Ground state of 21 particles with the Riesz repulsion 1/r⁴ in a hard-walled ball

21 identical classical particles are confined to the ball ρ ≤ 1 in 3 dimensions. Each of the 210 pairs adds v = 1/r⁴, with r the straight-line distance. Enclose the lowest energy E₀ over all configurations.

Bounds are rounded outwards (lower ones down, upper ones up). Gaps come from the printed bounds, and shares of the gap are rounded so that they add up.

The tangent in r² at r = 1.45 gives v ≥ 0.67865 − 0.21519r² (rounded outwards). All points lie in a ball of squared radius 1, so Σ_pairs r² ≤ 441, and E₀ ≥ 47.

The best of 600 numerical descents (point group D3h), with its particles grouped by ρ, and with distances and energies from the unrounded positions:
particles | ρ | nearest r | Σv within
1 | 0 | 1 | 0
20 | 1 | 0.796 | 140.70
Pairs between rows add 20.00. The total, verified and rounded up, gives E₀ ≤ 160.7.

Let K(x, x′) = Σ_m K_m(ρ, ρ′) P_m(cos γ), with Legendre polynomials of the angle γ at the centre. If each K_m is a positive semidefinite form in a few functions of ρ, then Σ_ij K, with i = j included, is a sum of squares. Subtracting it and sharing the one-body terms among the pairs gives E₀ ≥ 210 min [v − 2K(x, x′) + W(x) + W(x′)] with W = −K(x, x)/20. With functions adapted to the trial configuration above, a semidefinite program picks K at sampled positions, and the minimum is then bounded rigorously on small cells that cover all positions. Its dual, the relaxed optimum, is a pair distribution that no configuration need have. The table gives its (uncertified) particle count and mean ρ in zones cut midway between the rows above, omitting zones with under 0.01 and merging neighbours whose means nearly coincide. Gaps are relative to 21a|v′(a)| = 209, with a = 0.796 the median nearest distance.
functions for m = 0, 1, … | relaxed optimum | lower bound | gap | seconds
3 1 1 1 | 0.01 at 0.25, 20.99 at 1 | 110.8 | 24% | 6.9
4 2 2 1 1 | 21 at 1 | 134.5 | 13% | 6.1
5 3 2 2 2 1 1 | 1 at ≈0, 20 at 1 | 157.3 | 1.6% | 5.5
5 3 3 2 2 2 1 1 1 0 1 | 1 at 0.01, 20 at 1 | 157.4 | 1.6% | 5.0
6 4 4 3 3 2 2 1 2 1 1 1 1 | 1 at ≈0, 20 at 1 | 157.4 | 1.6% | 8.0

A harmonic costs nothing on a thin shell where its own sum vanishes. On the trial's largest row, the unrounded angles give Σ_ij P_m(cos γ) = 0, 0.001, 0.09, 0.22, 0.01, 4.11, 13.33, 103.73, 12.04, 3.32, 7.47, 11.28 for m = 1 to 12. Of the best kernel's gap of 3.3 (with shares from unrounded values), 39% is the trial's Σ_ij K, led by m = 6 (16%), m = 4 (6%), m = 9 (5%) and m = 3 (4%). Passing from sampled positions to whole cells loses 4%, and the rest is pairs above the minimum.

The number n of particles with ρ < 0.5 is 1 in the trial and 1 in the best kernel's relaxed optimum. Once n is fixed, pairs with two, one or no particles there can have separate minima. For n = 1 a new kernel gives 20 × 0.7738 + 190 × 0.7465 ≥ 157.3. One more kernel is made for n = 0 and one for n = 2 to 21 together (17 s in all), and each n takes the best bound from any kernel, the earlier ones included:
n | E, at least
0 | 158.9
1 | 157.4
2 | 166.4
3 | 176.9
4 to 21 | 187.0
Bounds above 160.7 rule out all but n = 0 and 1 for a ground state. In all, 157.4 ≤ E₀ ≤ 160.7, a gap of 1.6% against the tangent's 54%.